Entropy of a five-state model with exclusions on the square lattice

Each site of the infinite square lattice is in one of the states a, b, c, d, e. Nearest neighbours may not form the pairs ae, be, cc, cd, dd, de or ee, in either order. All allowed configurations have weight 1. Bound κ = lim Z^(1/N), where Z sums these weights on a rectangle of N sites with free boundaries. The entropy per site is ln κ.

Bounds are rounded outwards (lower ones down, upper ones up), and the gaps between them come from the printed numbers.

Let λₙ and μₙ be the growth factors of Z per row on an open strip and on a cylinder, with rows of n sites. Building Z column by column instead uses a matrix S that is symmetric, because the weights are mirror symmetric. Rayleigh's principle for S, with half of a strip as trial vector, gives κ^(n−m) ≥ λₙ/λₘ for odd m < n, and tr Sⁿ gives κⁿ ≤ μₙ for even n (Calkin–Wilf).

Each growth factor is the top eigenvalue of a transfer matrix T. Rows equivalent under spatial symmetry or exchanging a with b form one class, as do those joined by a slash, which continue alike. Entry (i, j) sums the weights of all rows of class j that can follow one of class i. Rows that are forbidden, or that nothing can follow, are left out.

Strip of 1, on a, c, d, e: T = [2 1 1 0; 2 0 0 1; 2 0 0 0; 0 1 0 0] has the characteristic factor x⁴ − 2x³ − 5x² + 2x + 2, so λ₁ ≈ 3.2814.
Strip of 2, on aa/ab, ac, ad, ce: T = [4 4 4 0; 4 2 2 1; 4 2 2 0; 0 2 0 1] maps (54, 39, 38, 9) to (524, 379, 370, 87), so 87/9 ≤ λ₂ ≤ 370/38. Numerically, λ₂ ≈ 9.7152. Closing it changes nothing, so μ₂ = λ₂.
Strip of 3, on aaa/aab/aba, aac/abc, aad/abd, aca/acb, ace, ada/adb, cac, cad, cec, dad, ece: T = [8 8 8 4 0 4 2 4 0 2 0; 8 4 4 4 2 4 0 0 0 0 0; 8 4 4 4 0 4 0 0 0 0 0; 8 8 8 0 0 0 2 4 1 2 0; 0 4 0 0 0 0 2 2 1 0 0; 8 8 8 0 0 0 2 4 0 2 0; 8 0 0 4 4 4 0 0 0 0 1; 8 0 0 4 2 4 0 0 0 0 0; 0 0 0 4 4 0 0 0 0 0 1; 8 0 0 4 0 4 0 0 0 0 0; 0 0 0 0 0 0 2 0 1 0 0] maps (225, 155, 152, 178, 38, 177, 116, 113, 30, 110, 9) to (6580, 4524, 4448, 5190, 1108, 5160, 3381, 3296, 873, 3220, 262), so 873/30 ≤ λ₃ ≤ 3220/110. Numerically, λ₃ ≈ 29.212.
Cylinder of 3, on aaa/aab, aac/aad/abc/abd: T = [8 24; 8 16], so μ₃ = 12 + 4√13 ≈ 26.422.
Strip of 4, on aaaa/aaab/aaba/aabb/abab/abba, aaac/aabc/abac/abbc, aaad/aabd/abad/abbd, aaca/aacb/abca/abcb, aace/abce, aada/aadb/abda/abdb, acac/acbc, acad/acbd, acec, adac/adbc, adad/adbd, caac/cabc, caad/cabd, cace, cece, daad/dabd, dace: T = [16 16 16 16 0 16 8 8 0 8 8 4 8 0 0 4 0; 16 8 8 16 4 16 4 4 0 4 4 0 0 2 0 0 2; 16 8 8 16 0 16 4 4 0 4 4 0 0 0 0 0 0; 16 16 16 8 0 8 4 4 2 4 4 4 8 0 0 4 0; 0 8 0 0 0 0 4 0 2 4 0 4 4 0 0 0 0; 16 16 16 8 0 8 4 4 0 4 4 4 8 0 0 4 0; 16 8 8 8 4 8 4 4 2 4 4 0 0 2 1 0 2; 16 8 8 8 0 8 4 4 2 4 4 0 0 0 0 0 0; 0 0 0 8 4 0 4 4 2 0 0 0 0 2 1 0 2; 16 8 8 8 4 8 4 4 0 4 4 0 0 2 0 0 2; 16 8 8 8 0 8 4 4 0 4 4 0 0 0 0 0 0; 16 0 0 16 8 16 0 0 0 0 0 0 0 0 0 0 0; 16 0 0 16 4 16 0 0 0 0 0 0 0 0 0 0 0; 0 8 0 0 0 0 4 0 2 4 0 0 0 2 1 0 0; 0 0 0 0 0 0 4 0 2 0 0 0 0 2 1 0 0; 16 0 0 16 0 16 0 0 0 0 0 0 0 0 0 0 0; 0 8 0 0 0 0 4 0 2 4 0 0 0 0 0 0 0] maps (281, 197, 193, 214, 45, 214, 159, 155, 38, 158, 154, 133, 131, 34, 9, 129, 33) to (24688, 17282, 16968, 18836, 3976, 18760, 13943, 13620, 3367, 13858, 13544, 11704, 11524, 2997, 789, 11344, 2920), so 18760/214 ≤ λ₄ ≤ 3367/38. Numerically, λ₄ ≈ 87.845.
Cylinder of 4, on aaaa/aaab/aabb/abab, aaac/aabc/abac, aaad/aabd/abad, acac/acbc, acad/acbd, acec, adad/adbd, cece: T = [16 32 32 8 16 0 8 0; 16 24 24 4 8 2 4 0; 16 24 24 4 8 0 4 0; 16 16 16 4 8 4 4 1; 16 16 16 4 8 2 4 0; 0 8 0 4 4 4 0 1; 16 16 16 4 8 0 4 0; 0 0 0 4 0 4 0 1] maps (248, 184, 184, 150, 149, 34, 148, 9) to (20512, 15252, 15184, 12385, 12308, 2813, 12240, 745), so 15184/184 ≤ μ₄ ≤ 15252/184. Numerically, μ₄ ≈ 82.692.

Each eigenvalue lies between a Rayleigh quotient and the largest ratio (Tv)ᵢ/vᵢ of a positive vector (Collatz–Wielandt), and what follows uses those enclosures unrounded, or the exact values. The table takes the best m, and gives the least gap so far in ln κ over the entropy, Δ ≈ 1.10 per site. The times at n = 3 and 5 include finding μₙ.
n | m | κ ≥ | κ ≤ | gap/Δ | time
2 | 1 | 2.9606 | 3.1170 | 4.7% | <0.01 s
3 | 1 | 2.9836 | – | 4.0% | 0.01 s
4 | 3 | 3.0070 | 3.0156 | 0.26% | 0.02 s
5 | 3 | 3.0072 | – | 0.25% | 0.07 s
6 | 5 | 3.0073 | 3.0085 | 0.036% | 0.6 s
7 | 5 | 3.0073 | – | 0.036% | 0.7 s
8 | 7 | 3.00738 | 3.00755 | 0.0051% | 17 s

Parity matters here: μ₃^(1/3) = 2.978 is below κ. The trial vector may also weight the states a, b, c, d, e along each side of the strip: (4, 4, 3, 3, 1) lifts √(λ₃/λ₁) from 2.98369 to 3.00717, and (3, 2, 2, 2, 1) lifts √(λ₅/λ₃) from 3.00723 to 3.00738.

Altogether 1.101069 ≤ ln κ ≤ 1.101126. With activities exp(∓0.02) for state c, μ₈ gives κ ≤ 3.00070 and κ ≤ 3.01450. By convexity, with κ ≥ 3.00738, its share ρ of the sites obeys 0.1111 ≤ ρ ≤ 0.1183.